An organic radical with 18 nuclei, in a field

An electron spin 1/2 has H = 100 Sᶻ + Σ A S·I (model values, MHz) with 1 × ³¹P (I = 1/2, A = 12), 6 × ²H (I = 1, A = 10), 9 × ²H (I = 1, A = 4) and 2 × ¹H (I = 1/2, A = 3). Bound the lowest energy E at M = Sᶻ + Σ Iᶻ = −10, 0 and 12.

Bounds are rounded outwards (lower ones down, upper ones up), and the pieces' minima and the coefficients in Hψ/ψ are rounded down. Gains and percentages come from the printed bounds.

A star of bonds has no sign problem, so by Perron–Frobenius each group's total spin K is maximal in the lowest state, K = (1/2, 6, 9, 1). Give each a piece A S·K + βSᶻ − μm, with m = Sᶻ + Kᶻ. These sum to H − μM if Σβ = 100 + 3μ, and then E ≥ μM + the sum of their minima. Their lower Breit–Rabi levels are −A/4 − μm − ½√(A²(K+½)² + 2Aβm + β²), or AK/2 ± β/2 − μm in the stretched states m = ±(K+½). With μ = 0, β = (34, 42, 14, 10) gives E ≥ −21.028 − 54.000 − 26.456 − 6.879 = −108.363 at every M.

Barta's bound is E ≥ min Hψ/ψ for any ψ > 0, with the off-diagonal elements made negative. View a group as 2K qubits with n up, and take ψ = Π zⁿ. To the diagonal energy, flip-flops add −Σ|A|z(2K − n)/2 with the electron up, and −Σ|A|n/(2z) with it down.

M = −10. The basis state Sᶻ = −1/2, Kᶻ = (1/2, 0, −9, −1) gives E ≤ −(100 + 12×1/2 − 4×9 − 3×1)/2 = −33.5. With μ = −3.4 the minima are:
  A = 12, β = 4, at m = 0: −3 − ½√(12² + 4²) ≥ −9.325
  A = 10, β = 45, at m = −5/2: −2.5 − 8.5 − ½√(65² − 2250 + 45²) ≥ −42.623
  A = 4, β = 38.8, at m = −15/2: −1 − 25.5 − ½√(38² − 2328 + 38.8²) ≥ −38.965
  A = 3, β = 2, at m = −3/2 (stretched): 1.5 − 1 − 5.1 ≥ −4.600
So E ≥ −9.325 − 42.623 − 38.965 − 4.600 + 34 = −61.513. With z = (1.5, 1, 0.25, 0.67), Hψ/ψ is at least:
  electron up, Σn = 6: −82.51 + 15n₁ + 10n₂ + 2.5n₃ + 2.505n₄, least at (0, 0, 6, 0): −67.51
  electron down, Σn = 7: 2.5 − 10n₁ − 10n₂ − 10n₃ − 3.739n₄, least at (1, 6, 0, 0): −67.5
So E ≥ −67.51 by Barta. Diagonalizing 72 states certifies [−54.0573, −54.0572], with ⟨Kᶻ⟩ ≈ (−0.02, −1.20, −7.61, −0.92).

M = 0. The basis state Sᶻ = −1/2, Kᶻ = (1/2, 6, −5, −1) gives E ≤ −(100 + 12×1/2 + 10×6 − 4×5 − 3×1)/2 = −71.5. With μ = −1.9 the minima are:
  A = 12, β = 11, at m = 0: −3 − ½√(12² + 11²) ≥ −11.140
  A = 10, β = 31, at m = 5/2: −2.5 + 4.75 − ½√(65² + 1550 + 31²) ≥ −38.787
  A = 4, β = 47, at m = −7/2: −1 − 6.65 − ½√(38² − 1316 + 47²) ≥ −31.822
  A = 3, β = 5.3, at m = −1/2: −0.75 − 0.95 − ½√(4.5² − 15.9 + 5.3²) ≥ −4.548
So E ≥ −11.140 − 38.787 − 31.822 − 4.548 = −86.297. With z = (1.9, 1.9, 1.9, 1), Hψ/ψ is at least:
  electron up, Σn = 16: −199.3 + 17.4n₁ + 14.5n₂ + 5.8n₃ + 3n₄, least at (0, 0, 14, 2): −112.1
  electron down, Σn = 17: 2.5 − 9.158n₁ − 7.632n₂ − 3.053n₃ − 3n₄, least at (1, 12, 4, 0): −110.454
So E ≥ −112.1 by Barta. Diagonalizing 156 states certifies [−79.908, −79.907], with ⟨Kᶻ⟩ ≈ (0.33, 3.62, −2.87, −0.68).

M = 12. The basis state Sᶻ = −1/2, Kᶻ = (1/2, 6, 7, −1) gives E ≤ −(100 + 12×1/2 + 10×6 + 4×7 − 3×1)/2 = −95.5. With μ = −1.24 the minima are:
  A = 12, β = 24, at m = 0: −3 − ½√(12² + 24²) ≥ −16.417
  A = 10, β = 20.28, at m = 11/2: −2.5 + 6.82 − ½√(65² + 2230.8 + 20.28²) ≥ −37.114
  A = 4, β = 45, at m = 11/2: −1 + 6.82 − ½√(38² + 1980 + 45²) ≥ −31.089
  A = 3, β = 7, at m = 1/2: −0.75 + 0.62 − ½√(4.5² + 21 + 7²) ≥ −4.880
So E ≥ −16.417 − 37.114 − 31.089 − 4.880 − 14.88 = −104.38. With z = (5.96, 7.35, 19.9, 2.5), Hψ/ψ is at least:
  electron up, Σn = 28: −1203.16 + 41.76n₁ + 41.75n₂ + 41.8n₃ + 5.25n₄, least at (1, 12, 13, 2): −106.5
  electron down, Σn = 29: 2.5 − 7.007n₁ − 5.681n₂ − 2.101n₃ − 2.1n₄, least at (1, 12, 16, 0): −106.295
So E ≥ −106.5 by Barta. Diagonalizing 48 states certifies [−99.306, −99.305], with ⟨Kᶻ⟩ ≈ (0.47, 5.58, 6.35, 0.07).

Each bound's distance from the upper end of E's enclosure, relative to that end's gain below the basis state. The last two bounds optimize a log ψ that is quadratic in the n's:
M | gain | pieces | Barta | quadratic, lower | quadratic, upper
−10 | 20.5572 | 36% | 65% | −54.151 (0.46%) | −54.0569 (<0.01%)
0 | 8.407 | 76% | 383% | −81.71 (21%) | −79.887 (0.24%)
12 | 3.805 | 133% | 189% | −100.22 (24%) | −99.283 (0.58%)